TM gap above band 3 of a hexagonal photonic crystal of round rods, with plane group p6

Light in the plane of an infinite crystal obeys −∇²E = (2πν)² εE, for the field perpendicular to the plane, where ν is 1 over the vacuum wavelength. The cell is spanned by two unit vectors 120° apart. With centres in fractional coordinates, ε = 12 in discs of radius 0.07 centred at (0.1, 3/4), (1/4, 0.35), (0.35, 0.1), (0.65, 0.9), (3/4, 0.65) and (0.9, 1/4); and ε = 1 elsewhere. Bound max ν₃(k) and min ν₄(k) over the Brillouin zone.

Bounds, including that on |k|, are rounded outwards (lower ones down, upper ones up). So are the percentages that bound gap/midgap, which come from the printed bounds on ν.

Wave vectors are listed in the reciprocal basis, so exp(2πi G·r) is periodic for integers G = (h, j), and |G|² = (4/3)[h² + hj + j²]. The discs fill f = 6×π×0.07²/(√3/2) ≈ 0.10665 of the cell. So ε has mean 2.173 and Fourier coefficients 11 × f F S, where F = 2J₁(x)/x at x = 2π|G| × radius, and S is the mean of exp(−2πi G·r) over the centres. These are the first few, with each entry calculated from unrounded values:

G | G² | x | F | S | coefficient
(1, 0) | 4/3 | 0.51 | 0.968 | 0.074 | 0.084
(1, 1) | 4 | 0.88 | 0.906 | −0.391 | −0.415
(2, 0) | 16/3 | 1.02 | 0.876 | −0.333 | −0.343
(1, 2) | 28/3 | 1.34 | 0.791 | −0.270 | −0.250
(2, 1) | 28/3 | 1.34 | 0.791 | 0.616 | 0.571
(3, 0) | 12 | 1.52 | 0.737 | 0.214 | 0.185
(2, 2) | 16 | 1.76 | 0.660 | 0.270 | 0.209

Write [g] for a function's matrix in the kept plane waves. Ritz's method, with [ε], gives upper bounds. By Cauchy–Schwarz, multiplication by a positive g is at least the operator that is [1/g]⁻¹ on those waves and 0 on the rest. Apply that to g = c − ε, with a constant c > 12. The omitted waves then decouple and see ε = c. So replacing [ε] by c − [1/g]⁻¹ gives lower bounds, so long as each omitted wave has |k + G|² ≥ cν².

Symmetry and time reversal leave 1/6 of the zone, a triangle with corners Γ = (0, 0), K′ = (2/3, −1/3) and K = (1/3, 1/3). There |k| ≤ 0.667, so c = (least omitted |G| − 0.667)²/0.76², rounded down, serves up to ν = 0.76. Where a coarse search puts the edges:

waves | next G² | c | ν₃ at Γ | ν₄ at M = (1/2, 0) | time
13 | 16/3 | 4.67 | ≤ 0.663, no lower bound | ≤ 0.715, no lower bound | 3 ms
43 | 52/3 | 21.1 | [0.561, 0.622] | [0.591, 0.662] | 9 ms
121 | 48 | 67.8 | [0.6048, 0.6116] | [0.6406, 0.6477] | 34 ms
349 | 388/3 | 198 | [0.6092, 0.6108] | [0.6450, 0.6465] | 0.4 s

With 349 waves, the symmetry points and corners have:

k | vacuum ν² | ν₃ | ν₄
Γ | 0, 4/3 (×6) | [0.609, 0.611] | [0.669, 0.672]
M = (1/2, 0) | 1/3 (×2), 1 (×2) | [0.567, 0.569] | [0.645, 0.647]
K′ | 4/9 (×3), 16/9 (×3) | [0.436, 0.438] | [0.708, 0.710]

The quadratic form is convex in k. So on a triangle, the top Ritz value in the centre's three lowest states is greatest at a corner, and bounds ν₃ from above. Five triangles give ν₃ ≤ 0.6460:

corners | its ν there
Γ, (1/3, −1/6), (1/6, 1/6) | 0.6460, 0.5939, 0.5939
(1/6, 1/6), (1/3, −1/6), (1/3, 1/12) | 0.5720, 0.6156, 0.5656
(1/6, 1/6), (1/3, 1/12), K | 0.5533, 0.5660, 0.4461
(1/3, −1/6), (1/2, 0), K | 0.6431, 0.5761, 0.5097
(1/3, −1/6), K′, (1/2, 0) | 0.5566, 0.4491, 0.5984

For ν₄, take the lower-bound form, replace it by its tangent in k at the centre, and add a large penalty, of rank three, on its own three lowest states there. The least eigenvalue is then at most ν₄², and concave in k, so it's least at a corner. Five triangles give ν₄ ≥ 0.6080, as the worst cell keeps the better bound that the same test gave on a larger cell, from which it was cut:

corners | its ν there | bound kept from a larger cell
Γ, (1/3, −1/6), (1/6, 1/6) | 0.6507, 0.6371, 0.6373 | –
(1/6, 1/6), (1/3, −1/6), K | 0.6689, 0.5740, 0.6857 | 0.6080 on Γ, (1/3, −1/6), K
(1/3, −1/6), (1/2, 0), (1/3, 1/12) | 0.6527, 0.6382, 0.6342 | –
(1/3, −1/6), K′, (1/2, 0) | 0.6640, 0.7004, 0.6186 | –
(1/3, 1/12), (1/2, 0), K | 0.6544, 0.6245, 0.6984 | –

Now bisect the worst cell repeatedly, each half keeping its parent's bound if that is better.

triangles | max ν₃ ≤ | min ν₄ ≥ | gap/midgap ≥ | time
1 + 1 | 0.6947 | 0.5962 | not proved | 0.1 s
5 + 5 | 0.6460 | 0.6080 | not proved | 0.6 s
20 + 20 | 0.6109 | 0.6367 | 4.1% | 2.4 s
80 + 80 | 0.6108 | 0.6449 | 5.4% | 9.2 s

So 0.6108 < ν < 0.6449 has no TM mode. Conversely ν₃ ≥ 0.6092 at Γ and ν₄ ≤ 0.6465 at M = (1/2, 0), which encloses both edges and limits the ratio to 6.0%. Before rounding, the cutoff's uncertainty in those two levels makes up nearly all of the enclosures' combined width. Those two Ritz states hold 83% and 77% of their electric energy where ε = 12.

TE modes fill this gap: band 2 runs from below 0.53 at M = (1/2, 0) to above 0.759 at Γ.

With 151 waves and other sizes:

radius | max ν₃ | min ν₄
0.055 | [0.693, 0.706] | [0.724, 0.736]
0.065 | [0.630, 0.640] | [0.665, 0.674]
0.075 | [0.578, 0.586] | [0.615, 0.623]
0.085 | [0.535, 0.543] | [0.572, 0.580]